Is there a bond in the 7hπ state of BeLi⁶⁺?

An electron in ℝ³ has H = −½Δ − 4/r_A − 3/r_B in atomic units, with A and B fixed R apart. In ξ = (r_A+r_B)/R and η = (r_B−r_A)/R, the level that becomes 7h in the united atom, 7hπ, has axial angular momentum m = 1, one node in ξ and 4 nodes in η. With its energy E(R), does W = E + 12/R have a well, or dip under its limit at infinite R?

Bounds are rounded outwards (lower ones down, upper ones up), with distances after "good to" rounded up. The percentage and the limit on t come from the printed numbers, and are rounded down.

3pπ, 4dπ, 5fπ, 6gπ and 7hπ never cross, so at large R they end at −8/9 (n = 3 on A), −1/2 (n = 3 on B), −1/2 (n = 4 on A), −8/25 (n = 5 on A) and −9/32 (n = 4 on B), 7hπ with parabolic numbers n₁ = 1, n₂ = 1. There W ≈ −9/32 + 8/R + 160/(3R³) (uncertified), which repels at long range through the charges 4 and 2 of the fragments.

With E = −2p²/R², 2r_Ar_B(H−E) is the sum of X = −∂(ξ²−1)∂ + 1/(ξ²−1) + p²(ξ²−1) − 7Rξ on ξ > 1 and Y = −∂(1−η²)∂ + 1/(1−η²) + p²(1−η²) − Rη on |η| < 1. X's second eigenvalue α and Y's fifth β grow with p and cancel at the level, so 7hπ lies above a trial energy exactly when α + β > 0 there. On Laguerre and Legendre series, X and Y are diagonal plus a sum of squares. Dropping the squares beyond a cut gives exact floors under α and β, and zeroing the coefficients beyond it gives ceilings. At R = 120, cuts at N Laguerre and L Legendre terms give:
N | L | W ≥ | W ≤ | above −9/32?
3 | 16 | −0.6215 | −0.1516 | undecided
3 | 18 | −0.5017 | −0.1789 | undecided
3 | 20 | −0.3889 | −0.2014 | undecided
3 | 23 | −0.2260 | −0.2129 | yes
3 | 26 | −0.2156 | −0.2143 | yes
3 | 29 | −0.2148 | −0.2145 | yes

By the virial theorem the product RE falls as R grows, with slope −⟨−½Δ⟩. So a floor under E at R keeps W ≥ −9/32 inwards as far as (RE + 12)/(−9/32). From R = 120:
E(120) ≥ −0.315, so RW ≥ 120×(−0.315) + 12 = −25.8, good to 92.
E(92) ≥ −0.325, so RW ≥ 92×(−0.325) + 12 = −17.9, good to 64.
E(64) ≥ −0.344, so RW ≥ 64×(−0.344) + 12 = −10.016, good to 36.
E(36) ≥ −0.392, so RW ≥ 36×(−0.392) + 12 = −2.112, good to 8.
E(8) ≥ −0.596, so RW ≥ 8×(−0.596) + 12 = 7.232, which isn't negative.
These 5 steps (50 ms) prove W ≥ −9/32 for all R ≤ 120. They exclude neither a well above −9/32 nor one beyond 120. The 8/R alone would allow steps of 8/(9/32) ≈ 28.4; the first is 28, and the shortest but the last 28.

At R = 120, E ≤ −0.31455 lies at least 0.0333 under −9/32, which is at least 33.3% of the repulsion 12/120. Multiplying both charges by t and dividing R by t multiplies E by t² and the repulsion by t³, so 7hπ would dip under its limit for t < 0.333.